Order of two Bloch levels at Γ in a hexagonal lattice with plane group p3m1

A particle in the infinite continuum has H = −∇² + V, with

V = −0.05 C₁ − 0.05 C₂ − 0.05 C₃
C₁ = cos x + cos y + cos(x − y)
C₂ = sin x − sin y − sin(x − y)
C₃ = cos 2x + cos 2y + cos(2x − 2y)

The coordinates are the phases bᵢ·r of the cell's reciprocal basis, so ∇² = ∂x² + ∂x∂y + ∂y², with energies in units of ħ²b₁²/2m. Reciprocal vectors G = (h, j) have integer entries, and |G|² = h² + hj + j².

At Bloch vector k = (0, 0), sector A is even under (x, y) → (−x + y, y) and (−y, −x). Sector B is odd under (−y, −x) and (−x + y, y). Bound their lowest levels, E_A and E_B, and Δ = E_B − E_A.

Bounds are rounded outwards (lower ones down, upper ones up). Percentages, and bounds on Δ for this V, come from the printed numbers.

Term by term V ≥ −(0.05×3 + 0.05×3 + 0.05×3) = −0.45, and subdividing the cell proves V ≥ v = −0.301.

Sector A has symmetrized waves of kinetic energy 0, 1, 1, …, of which eight are needed.

function | kinetic energy t | mean square
f₁ = 1 | 0 | 1
f₂ = cos x + cos y + cos(x − y) | 1 | 3/2
f₃ = sin x − sin y − sin(x − y) | 1 | 3/2
f₄ = cos(2x − y) + cos(x − 2y) + cos(x + y) | 3 | 3/2
f₅ = cos 2x + cos 2y + cos(2x − 2y) | 4 | 3/2
f₆ = sin 2x − sin 2y − sin(2x − 2y) | 4 | 3/2
f₇ = cos(3x − 2y) + cos(3x − y) + cos(2x − 3y) + cos(2x + y) + cos(x − 3y) + cos(x + 2y) | 7 | 3
f₈ = cos 3x + cos 3y + cos(3x − 3y) | 9 | 3/2

C₁f₁ = f₂
C₂f₁ = f₃
C₃f₁ = f₅
Vf₁ = −0.05 f₂ − 0.05 f₃ − 0.05 f₅
C₁f₂ = (3/2) f₁ + f₂ + f₄ + (1/2) f₅
C₂f₂ = −f₃ + (1/2) f₆
C₃f₂ = (1/2) f₂ + f₄ + (1/2) f₇ + (1/2) f₈
Vf₂ = −0.075 f₁ − 0.075 f₂ + 0.05 f₃ − 0.1 f₄ − 0.025 f₅ − 0.025 f₆ − 0.025 f₇ − 0.025 f₈

So f₁ has energy θ = 0, and squared couplings (after normalization) w₂ = 0.05²×(3/2) = 0.00375, w₃ = 0.05²×(3/2) = 0.00375 and w₅ = 0.05²×(3/2) = 0.00375. Orthogonal to f₁ and f₂, H ≥ t + v ≥ 1 − 0.301 = 0.699. So E = −0.0099 is a lower bound if the Schur complement of H − E on f₁ and f₂ is nonnegative. Each other function lowers that by at most the product of its couplings over t + v − E, which leaves [[a, b], [b, c]], with
a = 0.0099 − 0.00375/0.7089 − 0.00375/3.7089 ≥ 0.00359
c = 1.40235 − 0.00375/0.7089 − 0.015/2.7089 − 0.001875/3.7089 − 0.001875/6.7089 − 0.0009375/8.7089 ≥ 1.39063
|b| = |−0.075 + 0.00375/0.7089 − 0.001875/3.7089| ≤ 0.07022
As a > 0 and ac ≥ b², E_A ≥ −0.0099. From above, f₁ + u f₂ has energy (−0.15 u + 1.3875 u²)/(1 + 1.5 u²), and u = 0.054 gives E_A ≤ −0.0040.

Sector B starts at t = 3, 7, 7, …, of which eight are needed.

function | t | mean square
g₁ = sin(2x − y) − sin(x − 2y) − sin(x + y) | 3 | 3/2
g₂ = cos(3x − 2y) − cos(3x − y) − cos(2x − 3y) + cos(2x + y) + cos(x − 3y) − cos(x + 2y) | 7 | 3
g₃ = sin(3x − 2y) + sin(3x − y) − sin(2x − 3y) − sin(2x + y) − sin(x − 3y) − sin(x + 2y) | 7 | 3
g₄ = sin(4x − 2y) − sin(2x − 4y) − sin(2x + 2y) | 12 | 3/2
g₅ = cos(4x − 3y) − cos(4x − y) − cos(3x − 4y) + cos(3x + y) + cos(x − 4y) − cos(x + 3y) | 13 | 3
g₆ = sin(4x − 3y) + sin(4x − y) − sin(3x − 4y) − sin(3x + y) − sin(x − 4y) − sin(x + 3y) | 13 | 3
g₇ = cos(5x − 3y) − cos(5x − 2y) − cos(3x − 5y) + cos(3x + 2y) + cos(2x − 5y) − cos(2x + 3y) | 19 | 3
g₈ = cos(5x − 4y) − cos(5x − y) − cos(4x − 5y) + cos(4x + y) + cos(x − 5y) − cos(x + 4y) | 21 | 3

C₁g₁ = (1/2) g₃
C₂g₁ = (1/2) g₂
C₃g₁ = −(1/2) g₃ + (1/2) g₆
Vg₁ = −0.025 g₂ − 0.025 g₆
C₁g₂ = −(1/2) g₂ + (1/2) g₅
C₂g₂ = g₁ − (1/2) g₃ + g₄ − (1/2) g₆
C₃g₂ = −(1/2) g₅ − (1/2) g₇ + (1/2) g₈
Vg₂ = −0.05 g₁ + 0.025 g₂ + 0.025 g₃ − 0.05 g₄ + 0.025 g₆ + 0.025 g₇ − 0.025 g₈

Here θ = 3, and w₂ = 0.025²×2 = 0.00125 and w₆ = 0.025²×2 = 0.00125. Keeping g₁ and g₂, with E = 2.9995 below 7 − 0.301:
a = 0.0005 − 0.00125/9.6995 ≥ 0.00037
c = 8.051 − 0.00125/3.6995 − 0.0025/8.6995 − 0.00125/9.6995 − 0.00125/15.6995 − 0.00125/17.6995 ≥ 8.05009
|b| = |−0.05 + 0.00125/9.6995| ≤ 0.04988
As a > 0 and ac ≥ b², E_B ≥ 2.9995. From above, g₁ + u g₂ has energy (3 − 0.1 u + 14.05 u²)/(1 + 2 u²), and u = 0.0062 gives E_B ≤ 2.9997.

So far 3.0035 ≤ Δ ≤ 3.0096, which already puts A lower. Now let P project on a sector's n functions of least kinetic energy, listed above or not. Ritz's upper bound ignores the rest. Schur's lower bound keeps the couplings to them, but lowers V to −0.301 among them. Aronszajn's lowers W = V + 0.301 ≥ 0 to WP(PWP)⁻¹PW, and also bounds the second level, which Temple's inequality needs.

sector | n | Ritz (upper) | Schur | Aronszajn | Temple | (upper − best lower)/splitting | time
A | 1 | 0.000 | −0.012 | −0.012 | −0.017 | 0.40% | 3 ms
A | 3 | −0.0071 | −0.0082 | −0.0082 | −0.0114 | 0.037% | 3 ms
A | 8 | −0.00811816 | −0.00811903 | −0.00811902 | −0.00812651 | 2.9×10⁻⁵% | 3 ms
B | 1 | 3.00000 | 2.99953 | 2.99953 | 2.99932 | 0.016% | 3 ms
B | 3 | 2.99969 | 2.99956 | 2.99956 | 2.99937 | 0.0043% | 3 ms
B | 8 | 2.99956568 | 2.99956567 | 2.99956567 | 2.99956564 | 3.3×10⁻⁷% | 3 ms

Hence 3.00768383 ≤ Δ ≤ 3.00768470, and A is lower. Among all the levels at this k (uncertified), E_A is band 1.

First-order perturbation theory gives Δ = 3. Second order gives 0 − 0.0075/1 − 0.00375/4 ≈ −0.0084375 for A, which is provably too low, by about 0.011% of |Δ|. For B it gives 3 − 0.00125/4 − 0.00125/10 ≈ 2.9995625, which is provably too low, by about 0.00011% of |Δ|.

With λV in place of V, the two unrounded second-order sums predict Δ ≈ 3 + 0.008 λ².

λ | predicted | certified Δ
−1 | 3.01 | [3.00, 3.01]
0.25 | 3.00 | [3.00, 3.01]
0.5 | 3.00 | [3.00, 3.01]
1 | 3.01 | [3.00, 3.01]
2 | 3.03 | [3.02, 3.03]
4 | 3.13 | [3.11, 3.12]